Building the Kantorovich potential of five electrons on 9 sites of a square lattice

A finite lattice model has five electrons, at most one per site. The sites are A (0,0), B (1,0), C (0,1), D (1,1), E (2,1), F (1,2), G (2,2), H (2,3), J (2,4):

  A B
  C D E
    F G
      H
      J

The Coulomb pair energy 60/r is rounded to w = 60, 42, 30, 27, 21, 20, 19, 17, 15, 13 at squared distances r² = 1, 2, 4, 5, 8, 9, 10, 13, 17, 20. The mean occupations are ρ = A 0.9, B 0.9, C 0.9, D 0.7, E 0.4, F 0.5, G 0.3, H 0.2, J 0.2. A plan is a mixture of configurations (lists of occupied sites) with these means, and V is the least mean repulsion of any plan. No quantum state with these occupations has less.

The pair energies are
   B  C  D  E  F  G  H  J
A 60 60 42 27 27 21 17 13
B    42 60 42 30 27 19 15
C       60 30 42 27 21 17
D          60 60 42 27 19
E             42 60 30 20
F                60 42 27
G                   60 30
H                      60

Given any potential u on the sites, call a configuration's repulsion minus its sum of u its net energy. If c is the lowest of the 126 net energies, averaging gives V ≥ c + Σ u_i ρ_i. Start from u = 0. The lowest configuration is ACEHJ, so V ≥ c = 60 + 27 + 17 + 13 + 30 + 21 + 17 + 30 + 20 + 60 = 295.

If every lowest configuration has at most k electrons in a set S, but ρ(S) > k, raising u on S by δ gains δ(ρ(S) − k), until a fuller configuration ties. Each step scans many sets for an S with a large gain. It lists the configurations that are lowest, then one that ties with them soonest and its present net energy.
1. S = ABCDEFGH has ρ = 4.8 but gets 4 from ACEHJ. ABEFH has 5 there, at 336, so δ = 41. Now u = (41, 41, 41, 41, 41, 41, 41, 41, 0), c = 131, V ≥ 327.8.
2. S = ABCDEFG has ρ = 4.6 but gets at most 4 from ABEFH, ACEHJ. ABCEG has 5 there, at 396 − 41 − 41 − 41 − 41 − 41 = 191, so δ = 60. Now u = (101, 101, 101, 101, 101, 101, 101, 41, 0), c = −109, V ≥ 363.8.
3. S = D has ρ = 0.7 but gets none from ABCEG, ABCFG, ABEFG, ABEFH, ACEFG. ABDFG has 1 there, at 429 − 101 − 101 − 101 − 101 − 101 = −76, so δ = 33. Now u = (101, 101, 101, 134, 101, 101, 101, 41, 0), c = −109, V ≥ 386.9.
4. S = BCD has ρ = 2.5 but gets at most 2 from ABCEG, ABCFG, ABDFG, ABEFG, ABEFH, ACDEG, ACEFG. BCDGJ has 3 there, at 339 − 101 − 101 − 134 − 101 = −98, so δ = 11. Now u = (101, 112, 112, 145, 101, 101, 101, 41, 0), c = −131, V ≥ 392.4.
5. S = ABCDFHJ has ρ = 4.3 but gets at most 4 from ABCEG, ABCFG, ABDFG, ACDEG, BCDGJ. ABDFH has 5 there, at 384 − 101 − 112 − 145 − 101 − 41 = −116, so δ = 15. Now u = (116, 127, 127, 160, 101, 116, 101, 56, 15), c = −191, V ≥ 396.9.
6. S = ABCDEFJ has ρ = 4.5 but gets 4 from ABCFG, ABDFG, ABDFH, BCDGJ. ABCEF has 5 there, at 402 − 116 − 127 − 127 − 101 − 116 = −185, so δ = 6. Now u = (122, 133, 133, 166, 107, 122, 101, 56, 21), c = −215, V ≥ 399.9.
7. S = ABCDEHJ has ρ = 4.2 but gets at most 4 from ABCEF, ABCFG, ABDFG, ABDFH, BCDGJ. ACDEH has 5 there, at 374 − 122 − 133 − 166 − 107 − 56 = −210, so δ = 5. Now u = (127, 138, 138, 171, 112, 122, 101, 61, 26), c = −235, V ≥ 400.9.
8. S = CDF has ρ = 2.1 but gets 2 from ABCEF, ABDFH, ACDEH, BCDGJ. BCDFH has 3 there, at 403 − 138 − 138 − 171 − 122 − 61 = −227, so δ = 8. Now u = (127, 138, 146, 179, 112, 130, 101, 61, 26), c = −251, V ≥ 401.7.
9. S = ABCHJ has ρ = 3.1 but gets 3 from ABCEF, ABDFH, ACDEH, BCDFH, BCDGJ. ABCDH has 4 there, at 408 − 127 − 138 − 146 − 179 − 61 = −243, so δ = 8. Now u = (135, 146, 154, 179, 112, 130, 101, 69, 34), c = −275, V ≥ 402.5.
10. S = ACDFJ has ρ = 3.2 but gets 3 from ABCDH, ABCEF, ABDFH, ACDEH, BCDFH, BCDGJ. ACDGJ has 4 there, at 331 − 135 − 154 − 179 − 101 − 34 = −272, so δ = 3. Now u = (138, 146, 157, 182, 112, 133, 101, 69, 37), c = −284, V ≥ 403.1.
11. S = ABDEG has ρ = 3.2 but gets at most 3 from ABCDH, ABCEF, ABDFH, ACDEH, ACDGJ, BCDFH, BCDGJ. ABCDG has 4 there, at 441 − 138 − 146 − 157 − 182 − 101 = −283, so δ = 1. Now u = (139, 147, 157, 183, 113, 133, 102, 69, 37), c = −287, V ≥ 403.3.
12. S = CDF has ρ = 2.1 but gets 2 from ABCDG, ABCDH, ABCEF, ABDFH, ACDEH, ACDGJ, BCDGJ. BCDFH has 3 there, at 403 − 147 − 157 − 183 − 133 − 69 = −286, so δ = 1. Now u = (139, 147, 158, 184, 113, 134, 102, 69, 37), c = −289, V ≥ 403.4.
13. S = ABDEJ has ρ = 3.1 but gets at most 3 from ABCDG, ABCDH, ABCEF, ABDFH, ACDEH, ACDGJ, BCDFH, BCDGJ. ABDFJ has 4 there, at 353 − 139 − 147 − 184 − 134 − 37 = −288, so δ = 1. Now u = (140, 148, 158, 185, 114, 134, 102, 69, 38), c = −292, V ≥ 403.5.
14. S = CDF has ρ = 2.1 but gets 2 from ABCDG, ABCDH, ABCEF, ABDFH, ABDFJ, ACDEH, ACDGJ, BCDGJ. BCDFH has 3 there, at 403 − 148 − 158 − 185 − 134 − 69 = −291, so δ = 1. Now u = (140, 148, 159, 186, 114, 135, 102, 69, 38), c = −294, V ≥ 403.6.

The lowest configurations can now be mixed into ρ, and such a plan attains the bound:
probability | configuration | repulsion | sum of u
0.3 | ABCDG | 60 + 60 + 42 + 21 + 42 + 60 + 27 + 60 + 27 + 42 = 441 | 735
0.3 | ABCEF | 60 + 60 + 27 + 27 + 42 + 42 + 30 + 30 + 42 + 42 = 402 | 696
0.1 | ABCDH | 60 + 60 + 42 + 17 + 42 + 60 + 19 + 60 + 21 + 27 = 408 | 702
0.1 | ABDFJ | 60 + 42 + 27 + 13 + 60 + 30 + 15 + 60 + 19 + 27 = 353 | 647
0.1 | ACDEH | 60 + 42 + 27 + 17 + 60 + 30 + 21 + 60 + 27 + 30 = 374 | 668
0.1 | BCDFJ | 42 + 60 + 30 + 15 + 60 + 42 + 17 + 60 + 19 + 27 = 372 | 666
Hence V = 0.3·441 + 0.3·402 + 0.1·408 + 0.1·353 + 0.1·374 + 0.1·372 = 403.6, which is 44.84 below the mean field, Σ_{i<j} w_ij ρ_i ρ_j = 448.44. Relative to that 44.84, the gap was 242% initially, 37% after step 3, 6.0% after step 7, 0.67% after step 11 and 0.22% after step 13.

A state with this density exceeds V by its mean net energy above c. The next configurations are ABCFH (3 above), ACDFH (3 above), ACDFJ (3 above), ACDEJ (5 above), ABCFG (6 above) and ABCFJ (7 above), which ties with one other. So any state with this density, quantum or classical, whose repulsion is at most 403.9 has at least 90% of its probability on the ten lowest ones.